The one-dimensional soft-Coulomb model of [H–He–H]⁺

Three electrons on a continuous line repel by w(r) = 1/√(r² + 1), in atomic units. Fixed nuclei of charges 1, 2 and 1 at x = −2.5, 0 and 2.5 attract each with v(x) = −1/√((x + 2.5)² + 1) − 2/√(x² + 1) − 1/√((x − 2.5)² + 1). E is the lowest doublet, and E′ the lowest quartet. Nuclear repulsion is not included.

Bounds, including those on v and orbital energies, are rounded outwards (lower ones down, upper ones up). Gaps come from the printed numbers.

Cutting the line at ±11 with Neumann conditions can only lower E, and v ≥ −0.372 outside. With one, two or three electrons out there, their repulsion dropped and the rest bounded as below, the energy is at least −3.904 − 0.372 = −4.276, −2.291 − 2 × 0.372 = −3.035 or −3 × 0.372 = −1.116. So a lower bound for |x| < 11 holds on the whole line, up to −4.276.

At the nuclei, v(0) = −1/√7.25 − 2 − 1/√7.25 = −2.743 and v(2.5) = −1/√26 − 2/√7.25 − 1 = −1.939. Inside the cuts, orbitals 1 to 4 have energies of at least −2.291, −1.750, −1.444, −1.051. Dropping w gives E ≥ −2 × 2.291 − 1.750 = −6.332.

A preliminary trial state gives E ≤ −4.79. Bazley's inequality w ≥ P[P(w + c)⁻¹P]⁻¹P − c holds for any projection P and shift c > 0. If P keeps the orbital products with energy under the cutoff −4.79 + 3c, all others stay at or above −4.79, and a finite matrix gives the bound. Projected singly, the pairs in the orbitals (1,1,2), even or odd under exchange, would trade means for harmonic means:
pair | number | ⟨w⟩ | 1/⟨1/(w + 0.05)⟩ − 0.05
(1,1) even | 1 | 0.726 | 0.653
(1,2) odd | 1.5 | 0.534 − 0.098 ≈ 0.436 | 0.389
(1,2) even | 0.5 | 0.534 + 0.098 ≈ 0.632 | 0.544
First order is about −6.332 + 0.726 + 1.5 × 0.436 + 0.5 × 0.632 ≈ −4.636. The cutoff −4.64 keeps 20 doublets and gives −4.815. The best trial state's main configurations in the first eight orbitals have these uncertified weights.
orbitals | energy | in that matrix's lowest state | in the best trial state
(1,1,2) | −2 × 2.291 − 1.750 = −6.332 | 0.8098 | 0.7945
(1,2,3) | −2.291 − 1.750 − 1.444 = −5.485 | 0.1067 | 0.1132
(1,1,4) | −2 × 2.291 − 1.051 = −5.633 | 0.0813 | 0.0856
(1,3,4) | −2.291 − 1.444 − 1.051 = −4.786 | 0.0022 | 0.0026
(2,2,4) | −2 × 1.750 − 1.051 = −4.551 | left out | 0.0013
(2,3,3) | −1.750 − 2 × 1.444 = −4.638 | left out | 0.0011
(2,4,4) | −1.750 − 2 × 1.051 = −3.852 | left out | 0.0004
all others | – | under 0.0005 | 0.0013

Rayleigh–Ritz with walls at ±11 gives upper bounds, and gaps are relative to w's effect, 1.54.
c | cutoff | Neumann states | lower | upper | gap | time
0.05 | −4.64 | 20 | −4.815 | −4.785 | 1.9% | 30 ms
0.3 | −3.89 | 63 | −4.7978 | −4.7903 | 0.49% | 40 ms
0.7 | −2.69 | 218 | −4.7940 | −4.7922 | 0.12% | 60 ms
1.5 | −0.29 | 1061 | −4.79294 | −4.79266 | 0.018% | 0.49 s
So −4.79294 ≤ E ≤ −4.79266. Removing electrons in turn (the least spin is lowest, by Lieb–Mattis) leaves [H–He–H]²⁺ in [−3.90324, −3.90323], costing 0.88942 to 0.88971, then [H–He–H]³⁺ in [−2.29100, −2.29099], costing 1.61223 to 1.61225.

The same method encloses the other state.
state | bound without w (inside the cuts) | main orbitals and weight | lower | upper | minus E
lowest quartet | −5.485 | (1,2,3), 90% | −4.404771 | −4.404683 | [0.387889, 0.388257]

Moving the three nuclei gives:
spacings | nuclear repulsion | that plus E | E′ − E
1.5, 1.5 | 4w(1.5) + w(3) = 2.5350 | [−2.9985, −2.9970] | [0.75505, 0.75714]
2, 2 | 4w(2) + w(4) = 2.0314 | [−3.1072, −3.1060] | [0.55020, 0.55175]
2.5, 2.5 | 4w(2.5) + w(5) = 1.681679 | [−3.11127, −3.11098] | [0.387889, 0.388257]
3, 3 | 4w(3) + w(6) = 1.4293 | [−3.07780, −3.07712] | [0.27159, 0.27241]
4, 4 | 4w(4) + w(8) = 1.0942 | [−2.9991, −2.9976] | [0.14553, 0.14718]
So along this path the total has a local minimum between (2, 2) and (3, 3).